He₂³⁺ at a bond length of 4, lowest πg state: a short moment bootstrap, with its complete proof

An electron moves around two fixed nuclei on the z axis: A, of charge 2, at z = −2, and B, of charge 2, at z = 2. Its distances are a from A and b from B. E is the lowest level with angular momentum 1 about the z axis that is odd in z. In atomic units, without the constant Coulomb energy between A and B,
  H = −∇²/2 + V, with V = −2/a − 2/b.
A large variational calculation gives a computed E, which guides the searches but is not used in the proofs. The task is to bound E from both sides without a basis set, by a proof that can be checked by hand.

Use the prolate spheroidal coordinates λ = (a + b)/4 and μ = (a − b)/4, and let p = λ² − μ², so that λ ≥ 1, −1 ≤ μ ≤ 1 and V = −2λ/p. The lowest state is unique and has no nodes beyond those that its symmetry forces, so it is χ times a function of λ and μ that is even in μ, where χ = (x + iy)z. As ∇²χ = 0, ∇²(χf) = χΔf, where Δf = ∇²f + 2∇χ·∇f/χ. Then
  |∇λ|² = (λ² − 1)/(4p), |∇μ|² = (1 − μ²)/(4p), ∇λ·∇μ = 0, Δλ = 3λ/(2p) − 1/(2λp), Δμ = 1/(2μp) − 3μ/(2p).

Let ψ be the lowest state, ⟨X⟩ the mean of X with weight |ψ|², and g = ∇ ln(ψ/χ). For any function f, ⟨f(H − E)⟩ = 0, which after integrating by parts reads
  ⟨f|g|²/2 + f(V − E) − Δf/4⟩ = 0.
For any vector field Y, integrating by parts gives
  ⟨Y·g + div Y/2⟩ = 0,
where div includes the weight |χ|², so that div(h∇v) = ∇h·∇v + hΔv. Here Y and ∇f must stay bounded near the charges, have no jumps, and grow at most like a power, so that no boundary term is left. The bootstrap keeps a few of these identities, forgets that they come from a wave function, and allows any probability distribution of the configuration and of g that satisfies them. The bound is the lowest energy of any allowed distribution. An identity that this distribution already satisfies can't improve it alone. One that it violates may not either, if other distributions tie with it. To prove a bound, add the identities with multipliers, so that f and Y become sums. Completing the square in g gives
  ⟨f(V − E) − Δf/4 + div Y/2 − |Y|²/(2f)⟩ ≤ 0, provided that f ≥ 0.
So if the function in these brackets is nowhere negative with E₀ in place of E, then (E − E₀)⟨f⟩ ≥ 0, and E ≥ E₀. “Proved” means that this was verified rigorously for all configurations by Bernstein subdivision. Proved bounds are rounded outwards, the window comes from the printed bounds, and its percentage is rounded up. Limits are for ε → 0⁺, and a vanishing probability can still add to a mean that is large there. The distributions are rounded, so they meet even the kept identities only to within about 3% of their terms.

Each round scans a list of 15 simple identities for single additions, taking each f with its matching Y. It also looks for groups, by adding all the identities up to some degree and, if they gain, dropping the least useful in turn. It sets aside additions that gain too little, are numerically doubtful, or would make more than 8 identities in all. Of the rest it keeps the one with the largest estimate of ln(old gap/new gap)/(n + 1), even if another has a better bound. Here n is the number of identities added, and the gap is to the computed E. Any other additions shown are picked afterwards, and only if their bounds are worse and don't nearly tie. The tests on the distributions also come afterwards, and play no part in the choice.

Start with (1) and (2):
  (1) f = 1: ⟨|g|²⟩/2 − 2⟨λ/p⟩ − E = 0.
  (2) Y = ∇λ: ⟨∇λ·g⟩ + 3⟨λ/p⟩/4 − ⟨1/(λp)⟩/4 = 0.
With f = 1 and Y = 4∇λ, E ≥ −2 is proved.
The allowed distribution with the lowest energy is about this one (computed), which no wave function has:
  probability 1 at λ = 1/ε + 1, μ = 0 (far away, in the midplane), with g = −4∇λ
  probability 4ε at λ = 1 + ε, μ = 1 (at B), with g = −4∇λ

Round 1. Some of the candidate identities, tested on this distribution with E = −2:
  (3) Y = μ∇μ: ⟨μ∇μ·g⟩ + 3⟨1/p⟩/8 − 7⟨μ²/p⟩/8 = 0.
    Here the left side is 0 + 0.75 − 1.75 ≈ −1.00.
  (4) f = λ: ⟨λ|g|²⟩/2 + ⟨1/(λp)⟩/8 − 3⟨λ/p⟩/8 − 2⟨λ²/p⟩ − E⟨λ⟩ = 0.
    Here the left side tends to +∞.
  (5) Y = λ∇λ: ⟨λ∇λ·g⟩ + 7⟨λ²/p⟩/8 − 3⟨1/p⟩/8 = 0.
    Here the left side tends to −∞.
  (6) Y = μ²∇λ: ⟨μ²∇λ·g⟩ + 3⟨λμ²/p⟩/4 − ⟨μ²/(λp)⟩/4 = 0.
    Here the left side is 0 + 1.50 − 0.50 ≈ 1.00.
Adding identities to those kept so far would give (computed):
  (3) and (4): E ≥ −0.90
  (4) and (5): E ≥ −1.34
  (6): no gain (meaning under about 1% of what is left to gain)
Keep (3) and (4). Leaving one of them out would give, for example (computed):
  (4) alone: E ≥ −1.34
  (3) alone: E ≥ −1.05
With none left out, the optimum is near f = 1 + 0.132λ and Y = 3.52∇λ − 1.22μ∇μ. To more digits, its bound is −0.896.
The search goes on, and adds identities in one more round. A short proof is then sought for each round in turn, from the last back, and this is the latest round that gives one. The best bound proved along the way, by Bernstein subdivision, is E ≥ −0.8899, with f = 1 + 0.83λ + 0.2μ² and Y = (4.58 + 1.7λ)∇λ − 2.153μ∇μ.

No short proof is found for E₀ = −0.898, so settle for E₀ = −0.9. Try larger and larger scales for the multipliers, rounding them to whole numbers one at a time and optimizing the rest again. The shortest proof found has f = 21 + 3λ and Y = 75∇λ − 26μ∇μ. Then
  Δf = 3(3λ − 1/λ)/(2p)
  div Y = −(75/λ + 39 − 225λ − 91μ²)/(2p)
  |Y|² = 5625(λ² − 1)/(4p) + 169μ²(1 − μ²)/p
  U = f(V − E₀) − Δf/4 + div Y/2 = −0.025(735/λ + 390 − 525λ − 756p + 240λ² − 108λp − 910μ²)/p
No term of f is negative, so it remains to show that 2fU ≥ |Y|². Multiply by D = 20λ(λ² − μ²), which is positive:
  2DU = −735 − 390λ + 525λ² + 516λ³ + 154λμ² + 108λ⁴ − 108λ²μ²
  D|Y|² = −28125λ + 28125λ³ + 3380λμ² − 3380λμ⁴
  N = D(2fU − |Y|²) = −15435 + 17730λ + 9855λ² − 15714λ³ − 146λμ² + 3816λ⁴ − 1806λ²μ² + 324λ⁵ − 324λ³μ² + 3380λμ⁴
Using the symmetry, put λ = 1 + v, with 0 ≤ μ ≤ 1 and v ≥ 0. Then
  N = 576 + 7182v − 2276μ² − 11151v² − 4730μ²v + 2790v³ + 3380μ⁴ − 2778μ²v² + 5436v⁴ + 3380μ⁴v − 324μ²v³ + 324v⁵
Rounding each coefficient down gives N ≥ 2Q, where
  Q = 288 + 3590v − 1140μ² − 5600v² − 2365μ²v + 1395v³ + 1690μ⁴ − 1390μ²v² + 2715v⁴ + 1690μ⁴v − 162μ²v³ + 162v⁵
    Its terms come closest to cancelling near v = 0.77, μ² = 0.66, so try simple squares, including some that are small there, and choose among them by linear programming:
    = v(3 − 4v)²(580 + 271v + 13μ²)/2 + (1094 + 259v)(μ² − v²)²/2 + 117v(2 − 3μ²)² + 282(1 − 2μ²)² + (1 − μ²)²(24 + 2039v + 280v² + 14v³)/4 + v(1 − μ⁴)(9 + 280v + 14v²)/4 + v²/2 + 9μ⁴ + 65v⁵/2
In the final forms, every term is a product of squares and of factors that are nonnegative in the allowed ranges, so N ≥ 0 everywhere, and E ≥ −0.9.

For an upper bound, try ψ = χP exp(−S), with S = αλ and P a polynomial. With the parameters optimized (computed), a constant polynomial gives −0.8646.
For one more term in it, seven candidates are tried. The best, and a few of those that do clearly worse, would give:
  λ³: −0.8648
  λ: −0.8646
  λ²μ²: −0.8749
  μ²: −0.8771
Keep μ².

Take S = 14λ/5 and P = 3 + 2μ². By the variational principle E ≤ ⟨WP² + |∇P|²/2⟩/⟨P²⟩, where ⟨X⟩ is now the mean of X with weight |χ|² exp(−2S). Here
  W = V + ΔS/2 − |∇S|²/2 = −(35/λ − 49 − 5λ + 49λ²)/(50p)
  P² = 9 + 12μ² + 4μ⁴
  |∇P|²/2 = 2(μ² − μ⁴)/p
The volume element times |χ|² is proportional to λ²μ²(1 − μ²)(λ² − 1)(λ² − μ²), with μ from 0 to 1 and λ from 1 to ∞. Every integrand is then a polynomial times exp(−kλ), and the integrals Aₙ of λⁿ exp(−kλ) obey Aₙ = A₀ + nAₙ₋₁/k.
With the exact means, ⟨P²⟩ ≈ 14.6541 and ⟨WP² + |∇P|²/2⟩ ≈ −12.8532, which proves E ≤ −0.8771.

Together, −0.9 ≤ E ≤ −0.8771, a window of 0.0229. The continuum for this symmetry starts at 0, so the state is bound, and the window is at most 2.7% of its binding energy.